Ground-state bootstrap of a double well coupled to two harmonic modes

On the whole of ℝ³, with ħ = 1, H = ½(p_x² + p_y² + p_z²) + V and
  V = 0.5(x² − 1)² + 0.25(y − x/2)² + 2(z − x/2)².
Bound the ground energy E₀ on both sides.

Bounds, including derived ones, are rounded outwards (lower ones down, upper ones up). Widths and growth factors come from the printed numbers, and keep two significant digits.

Expanded, V = 0.5x⁴ − 0.4375x² − 0.25xy − 2xz + 0.25y² + 2z² + 0.5. The ground state is invariant under (x, y, z) → (−x, −y, −z). The partial derivatives of V are
  V_x = 2x³ − 0.875x − 0.25y − 2z
  V_y = −0.25x + 0.5y
  V_z = −2x + 4z
Stationarity, ⟨[H, O]⟩ = 0, gives
  O = xp_x: ⟨p_x²⟩ = 2⟨x⁴⟩ − 0.875⟨x²⟩ − 0.25⟨xy⟩ − 2⟨xz⟩
  O = yp_y: ⟨p_y²⟩ = −0.25⟨xy⟩ + 0.5⟨y²⟩
  O = zp_z: ⟨p_z²⟩ = −2⟨xz⟩ + 4⟨z²⟩
  O = xp_y − yp_x: −2⟨x³y⟩ − 0.25⟨x²⟩ + 1.375⟨xy⟩ + 0.25⟨y²⟩ + 2⟨yz⟩ = 0
  O = xp_z − zp_x: −2⟨x³z⟩ − 2⟨x²⟩ + 4.875⟨xz⟩ + 0.25⟨yz⟩ + 2⟨z²⟩ = 0
So E₀ = ⟨ε⟩, with ε = 1.5x⁴ − 0.875x² − 0.5xy − 4xz + 0.5y² + 4z² + 0.5.

Every state has ⟨O†O⟩ ≥ 0, and the ground state also has ⟨O†[H, O]⟩ ≥ 0, as O cannot lower its energy. For O = ∂_x + W, with a polynomial W, these are ⟨P⟩ ≥ 0 and ⟨N⟩ ≥ 0, where
  P = xV_x + W² − W_x, N = ½V_xx − 2WV_x + 0.5|∇W|², and likewise in the other variables.

From below:
  O = ∂_x + 0.8x − 0.2y − 0.7z: P₁ = 2x⁴ − 0.235x² − 0.57xy − 3.12xz + 0.04y² + 0.28yz + 0.49z² − 0.8
  O = ∂_y − 0.2x + 0.6y − 0.1z: P₂ = 0.04x² − 0.49xy + 0.04xz + 0.86y² − 0.12yz + 0.01z² − 0.6
  O = ∂_z − 0.7x − 0.1y + 1.8z: P₃ = 0.49x² + 0.14xy − 4.52xz + 0.01y² − 0.36yz + 7.24z² − 1.8
  ε − 0.5P₁ − 0.5P₂ − 0.5P₃ = 0.5x⁴ − 1.0225x² − 0.04xy − 0.2xz + 0.045y² + 0.1yz + 0.13z² + 2.1
This equals 1.46 + Σ vᵀGv, where the positive pivots of G's Gaussian elimination show that it is a sum of squares:
  v = (x², 1), G = [0.5, −0.55725; −0.55725, 0.64], pivots ≈ 0.50, 0.019
  v = (z, y, x), G = [0.13, 0.05, −0.1; 0.05, 0.045, −0.02; −0.1, −0.02, 0.092], pivots ≈ 0.13, 0.026, 0.0019
Hence E₀ ≥ 1.46.

Give weight 1 to x and weight 2 to y, z and each momentum. Both conditions, for all O up to a total weight, and stationarity, for products of two such O, form a semidefinite program in the moments. Its least and greatest ⟨H⟩ bound E₀, and its duals are checked exactly. The width between the bounds is relative to the zero-point energy, E₀ − min V ≈ 2.03.

constraints | free moments | lower | upper | width | seconds
⟨V⟩ with position moments only | 7 | 0 | none | — | 0.01
weight 2, without ⟨O†[H, O]⟩ ≥ 0 | 6 | 1.59 | none | — | 0.02
weight 2 (8 operators) | 6 | 1.59 | 2.19 | 0.30 | 0.04
weight 3 (14 operators) | 15 | 2.007 | 2.15 | 0.070 | 0.05
weight 4 (35 operators) | 31 | 2.025813 | 2.02613 | 1.6×10⁻⁴ | 0.3
weight 5 (56 operators) | 69 | 2.02590902 | 2.02590998 | 4.7×10⁻⁷ | 1
weight 6 (112 operators) | 107 | 2.02590953 | 2.02590954 | 4.9×10⁻⁹ | 11

Trial states give E₀ ≤ 2.22 (Hartree product) and E₀ ≤ 2.02590959 (24 oscillator states a variable). The bootstrap's upper bound passes the first at weight 2.

With constraints left out at weight 4, each bound's distance from the opposite end of the best interval, [2.02590953, 2.02590954], grows by the factor in brackets:

restriction | lower | upper
momenta appear in no product | 2.003 (×240) | 2.19 (×740)
no O above weight 2 mixes variables | 2.0237 (×23) | 2.090 (×290)
⟨O†O⟩ only without momenta | 1.50 (×5400) | 2.078 (×240)
⟨O†O⟩ only to weight 3 | 2.02550 (×4.2) | 2.0345 (×39)
no O of weight 4 acts on z | 2.02539 (×5.4) | 2.0282 (×10)

The same constraints bound other means. The further columns are uncertified.

mean of | certified at weight 4 | a loose optimum at weight 2, without ⟨O†[H, O]⟩ ≥ 0 | Hartree product state
x² | [0.58506, 0.58603] | 1.084 | 0.44
y² | [0.76119, 0.76139] | 0.85 | 0.71
z² | [0.34145, 0.34170] | 0.46 | 0.25
xy | [0.14320, 0.14363] | 0.35 | 0 within 10⁻⁴
yz | [0.06676, 0.06698] | 0.17 | 0 within 10⁻⁴
xz | [0.21090, 0.21139] | 0.45 | 0 within 10⁻⁴
x⁴ | [0.8044, 0.8058] | 1.174 | 0.49
p_x² | [0.63931, 0.64002] | 0.42 | 0.60

The loose optimum has ⟨x⁴⟩/⟨x²⟩² = 1.00, as if |x| took a single value, while the true ratio is in [2.342, 2.355]. The covariance of x and y is in [0.14320, 0.14363], so they are correlated. The variance of y is at least 0.761, so the dipole sum rule makes its polarizability at least 4 × 0.761² ≥ 2.316.